Effective mass along ∇x from the ground state's density, in a rhombohedral lattice with space group R3̄c

In the infinite continuum, H = −∇² + (∇²√ρ)/√ρ has ground state √ρ, where

ρ = 1 − 0.25 C₁ − 0.25 C₂
C₁ = cos(x − 2z) + cos(y + 2z) + cos(x − y + 2z)
C₂ = cos(3x − 2y − z) − cos(3x − y + z) − cos(2x − 3y − z) + cos(2x + y + z) + cos(x − 3y + z) − cos(x + 2y − z)

The coordinates are the phases of the reciprocal basis vectors, in which ∇² = ∂x² + ∂x∂y + ∂y² + 0.25∂z². For small k along ∇x the lowest band is φ|k|². Bound φ = m/m*, which is also a mean-field condensate's superfluid fraction at this density.

Bounds and percentage ranges are rounded outwards (lower limits down, upper ones up). Percentages come from the printed numbers.

For periodic u, the state √ρ exp(iκ(x + u)) has energy κ²J, where J = ⟨ρ|∇(x + u)|²⟩ is a mean over the cell. The best u is exact to order κ², so φ = min J. Subdividing the cell proves 0.12 ≤ ρ ≤ 2.47, so φ ≥ 0.12. By Cauchy–Schwarz, any conserved current also gives a lower bound. A uniform one gives φ ≥ 1/⟨1/ρ⟩ ≥ 0.68. At fixed x, ρ averages to 1, so no u(x) improves on φ ≤ 1.

Any u has a residual r = ∇·ρ∇(x + u), and correcting it would lower J by exactly ⟨r (−∇·ρ∇)⁻¹ r⟩. Replacing ρ there by its extremes puts the minimum between J − R/0.12 and J − R/2.47, where R = ⟨r (−∇²)⁻¹ r⟩. These 34 waves are needed, with −∇²f = tf:

wave | t | mean square
f₁ = sin(x − 2z) | 2 | 1/2
f₂ = sin(y + 2z) + sin(x − y + 2z) | 2 | 1
f₃ = sin(3x − y + z) − sin(2x + y + z) | 7.25 | 1
f₄ = sin(3x − 2y − z) − sin(x + 2y − z) | 7.25 | 1
f₅ = sin(2x − 3y − z) + sin(x − 3y + z) | 7.25 | 1
f₆ = sin(2x − y) + sin(x + y) | 3 | 1
f₇ = sin(2y + z) − sin(2x − 2y + z) | 4.25 | 1
f₈ = sin(x + 4z) | 5 | 1/2
f₉ = sin(y − 4z) + sin(x − y − 4z) | 5 | 1
f₁₀ = sin(2x − y + 3z) − sin(x + y + 3z) | 5.25 | 1
f₁₁ = sin(2x − y − 3z) − sin(x + y − 3z) | 5.25 | 1
f₁₂ = sin(3x − y − 2z) + sin(2x + y − 2z) | 8 | 1
f₁₃ = sin(3x − 2y + 2z) + sin(x + 2y + 2z) | 8 | 1
f₁₄ = sin(2x − 4z) | 8 | 1/2
f₁₅ = sin(2y + 4z) + sin(2x − 2y + 4z) | 8 | 1
f₁₆ = sin(2x − 3y + 2z) − sin(x − 3y − 2z) | 8 | 1
f₁₇ = sin(3y − 3z) − sin(3x − 3y − 3z) | 11.25 | 1
f₁₈ = sin(4x − 2y) + sin(2x + 2y) | 12 | 1
f₁₉ = sin(4x − y − z) − sin(3x + y − z) | 13.25 | 1
f₂₀ = sin(4x − 3y + z) − sin(x + 3y + z) | 13.25 | 1
f₂₁ = sin(3x − 4y + z) + sin(x − 4y − z) | 13.25 | 1
f₂₂ = sin(4x − 2y + 3z) − sin(2x + 2y + 3z) | 14.25 | 1
f₂₃ = sin(4x − 2y − 3z) − sin(2x + 2y − 3z) | 14.25 | 1
f₂₄ = sin(2x − 4y) cos 3z | 14.25 | 1/4
f₂₅ = sin(4x − 2z) | 17 | 1/2
f₂₆ = sin(4y + 2z) + sin(4x − 4y + 2z) | 17 | 1
f₂₇ = sin(5x − y) + sin(4x + y) | 21 | 1
f₂₈ = sin(5x − 4y) + sin(x + 4y) | 21 | 1
f₂₉ = sin(4x − 5y) − sin(x − 5y) | 21 | 1
f₃₀ = sin(5x + 2z) | 26 | 1/2
f₃₁ = sin(5y − 2z) + sin(5x − 5y − 2z) | 26 | 1
f₃₂ = sin(6x − 3y) + sin(3x + 3y) | 27 | 1
f₃₃ = sin(6x − 2y + 2z) + sin(4x + 2y + 2z) | 29 | 1
f₃₄ = sin(6x − 4y − 2z) + sin(2x + 4y − 2z) | 29 | 1

∇x·∇C₁ = −f₁ − 0.5 f₂ and ∇x·∇C₂ = 2.5 f₃ − 2 f₄ + 0.5 f₅. So u = 0 has r = 0.25 f₁ + 0.125 f₂ − 0.625 f₃ + 0.5 f₄ − 0.125 f₅ and R = 0.25²×(1/2)/2 + 0.125²×1/2 + 0.625²×1/7.25 + 0.5²×1/7.25 + 0.125²×1/7.25 ≈ 0.1140, giving 0.05 ≤ φ ≤ 0.96, which gains nothing from below. Next vary u in f₁, f₂, f₃ and f₄.

−∇·(C₁∇f₁) = (3/4) f₆ + (5/4) f₉ + 2 f₁₄
−∇·(C₂∇f₁) = (1/2) f₅ − (1/4) f₇ + (3/2) f₁₇ − 2 f₁₉ + (9/4) f₂₃
−∇·(C₁∇f₂) = (3/4) f₆ + (5/2) f₈ − (5/4) f₉ + 2 f₁₅
−∇·(C₂∇f₂) = (1/2) f₃ + (1/2) f₄ − (1/4) f₇ + (3/2) f₁₇ + 2 f₂₀ − 2 f₂₁ − (9/4) f₂₂ + (9/2) f₂₄
−∇·(C₁∇f₃) = (25/8) f₄ + (21/8) f₁₀ + (37/8) f₁₉ + (39/8) f₂₂
−∇·(C₂∇f₃) = (1/2) f₂ − 2 f₁₃ − 2 f₁₆ + 3 f₁₈ + (17/4) f₂₆ − (21/4) f₂₇ − (21/4) f₂₈ + 13 f₃₀ + (27/4) f₃₂ − (29/4) f₃₃
−∇·(C₁∇f₄) = (25/8) f₃ − (19/8) f₇ + (21/8) f₁₁ − (33/8) f₁₇ + (37/8) f₂₀ + (39/8) f₂₃
−∇·(C₂∇f₄) = (1/2) f₂ − (3/4) f₆ + 2 f₁₂ − 2 f₁₆ − (17/2) f₂₅ + (21/4) f₂₇ + (21/4) f₂₉ − (13/2) f₃₁ − (27/4) f₃₂ + (29/4) f₃₄

With coefficients c₁, c₂, c₃ and c₄, J = 1 − 0.25 c₁ − 0.25 c₂ + 1.25 c₃ − c₄ + c₁² + 2 c₂² − 0.25 c₂c₃ − 0.25 c₂c₄ + 7.25 c₃² − 1.5625 c₃c₄ + 7.25 c₄². Near its minimum, u = 0.12 f₁ + 0.06 f₂ − 0.08 f₃ + 0.06 f₄ has J ≈ 0.897 and
r = 0.01 f₁ + 0.0025 f₂ + 0.009375 f₃ + 0.01 f₄ − 0.11 f₅ + 0.0225 f₆ − 0.046875 f₇ + 0.0375 f₈ + 0.01875 f₉ − 0.0525 f₁₀ + 0.039375 f₁₁ + 0.03 f₁₂ + 0.04 f₁₃ + 0.06 f₁₄ + 0.03 f₁₅ + 0.01 f₁₆ + 0.005625 f₁₇ − 0.06 f₁₈ − 0.1525 f₁₉ + 0.099375 f₂₀ − 0.03 f₂₁ − 0.13125 f₂₂ + 0.140625 f₂₃ + 0.0675 f₂₄ − 0.1275 f₂₅ − 0.085 f₂₆ + 0.18375 f₂₇ + 0.105 f₂₈ + 0.07875 f₂₉ − 0.26 f₃₀ − 0.0975 f₃₁ − 0.23625 f₃₂ + 0.145 f₃₃ + 0.10875 f₃₄.
Then R ≈ 0.017847 (its largest parts being 12% from f₃₂, 9.8% from f₁₉ and 9.4% from f₅), so 0.74 ≤ φ ≤ 0.89. The best u has the symmetry of ∇x·∇ρ, and all such waves up to a cutoff give:

symmetrized waves in u | J ≤ | φ ≥ | φ ≤ | width/(1 − φ) | time
16 with t ≤ 7.25 | 0.90 | 0.76 | 0.89 | 104% | 13 ms
41 with t ≤ 13.25 | 0.890 | 0.792 | 0.885 | 74% | 1 ms
98 with t ≤ 23.25 | 0.884 | 0.824 | 0.881 | 46% | 13 ms
219 with t ≤ 41.25 | 0.877 | 0.862 | 0.876 | 11% | 25 ms
376 with t ≤ 59.25 | 0.8752 | 0.8672 | 0.8748 | 6.1% | 20 ms

So 1.143 ≤ m*/m ≤ 1.154. The table's percentages take 1 − φ as 0.1252. Second order in ρ − 1 gives 1 − 0.1140, which is provably too high, by 8.9% to 15% of 1 − φ. Along ∇z, φ lies in [0.941, 0.942], so that direction is lighter.

Changing the modulation gives:

ρ | second order | certified φ
1 − 0.125 C₁ − 0.125 C₂ | 0.972 | [0.971, 0.972]
1 + 0.125 C₁ + 0.125 C₂ | 0.972 | [0.968, 0.969]
1 − 0.25 C₁ | 0.977 | [0.975, 0.976]